The mixture A₆B₂ in a one-dimensional trap, with contact forces

Six bosons A of mass 3 and two bosons B of mass 2 move in ℝ, each with p²/2m + ½mx² (ħ = ω = 1). A pair at distance r has V = −0.1δ(r) for AA, V = 0.2δ(r) for AB and V = 0 for BB. E is the ground-state energy.

Bounds, including those on the pairs' levels, are rounded outwards (lower ones down, upper ones up). The gap and percentages come from the printed numbers.

The total mass is 18 + 4 = 22. Post's identity makes H − 1/2 a sum of pair terms ½wp² + ½kr² + V, with k = mm′/22 and w = (m + m′)²/(22mm′). For gδ(r) the lowest level is η√(wk), where 2Γ(¾ − η/2)/Γ(¼ − η/2) = −γ and γ = g/(w³k)^¼.
pair | number | k | w | √(wk) | γ | η | level ≥
AA | 15 | 9/22 | 2/11 | 0.2727 | −0.44907 | 0.1970 | 0.0537
AB | 12 | 3/11 | 25/132 | 0.2273 | 0.9640 | 0.8831 | 0.2007
BB | 1 | 2/11 | 2/11 | 0.1818 | 0 | 0.5000 | 0.0909
So E ≥ 0.5 + 15 × 0.0537 + 12 × 0.2007 + 0.0909 = 3.8048.

The internal kinetic energy of A₆ and B₂ can be reshared, since any normalized mix of pᵢ − P/N, pⱼ − P′/N′ and two species' relative momentum is conjugate to r, with P and P′ their total momenta. A share s from N bosons of total mass M gives like pairs w = 4s/M, and n unlike pairs √w = Σ√(s(N − 1)²/Mn) + √((M + M′)²/22MM′n). A gives 0.9 (was 9/11) to AA and 0.1 (was 2/11) to AB; B gives 0.83 (was 9/11) to AB and 0.17 (was 2/11) to BB (20 ms to optimize).
pair | w, rounded down | √(wk) | γ | η | level ≥
AA | 0.9 × 2/9 ≥ 0.20000 | 0.2860 | −0.4181 | 0.2214 | 0.0633
AB | [√(0.1 × 25/216) + √(0.83 × 1/48) + √(11/432)]² ≥ 0.15892 | 0.2082 | 1.0995 | 0.9180 | 0.1911
BB | 0.17 × 1 ≥ 0.17000 | 0.1758 | 0 | 0.5000 | 0.0879
Now E ≥ 0.5 + 15 × 0.0633 + 12 × 0.1911 + 0.0879 = 3.8306.

From above take exp(−½Σar²), with a = 0.54 for AA, 0.16 for AB and 0.2 for BB. A pair has ⟨r²⟩ = (1/2)R and ⟨δ⟩ = 1/√(πR), where R is its resistance in a network of conductances a. Modes within A have stiffness 6 × 0.54 + 2 × 0.16 = 3.56 and within B have stiffness 6 × 0.16 + 2 × 0.2 = 1.36. Energies are rounded up.
pair | R | (1/4)a(1/m + 1/m′) | (1/4)kR | ⟨V⟩ | all such pairs
AA | 2/3.56 ≈ 0.5618 | 0.0900 | 0.0575 | −0.0752 | 1.0845
AB | (5/6)/3.56 + (1/2)/1.36 + 1/1.920 ≈ 1.12256 | 0.0334 | 0.0766 | 0.1066 | 2.5992
BB | 2/1.36 ≈ 1.471 | 0.0500 | 0.0669 | 0 | 0.1169
With the centre of mass, E ≤ 4.3006.

So 3.8306 ≤ E ≤ 4.3006. The gap 0.4700 is 20% of the trial state's Σ|⟨V⟩| = 2.41, and resharing closed 5% of Post's. Gaussians of the unrounded widths overshoot the reshared levels by totals of 0.1200 for AA, 0.3299 for AB and 0.0079 for BB, leaving 0.0122 for the trial state's extra kinetic energy and rounding. Whether E is above the free 4 stays open.

Changing only AB gives:
V for AB | A's share to AB | Post | reshared | upper
−0.2δ(r) | 0.311 | 0.575 | 0.699 | 1.189
0.1δ(r) | 0.08 | 3.377 | 3.417 | 3.634
0.4δ(r) | 0.16 | 4.324 | 4.328 | 5.468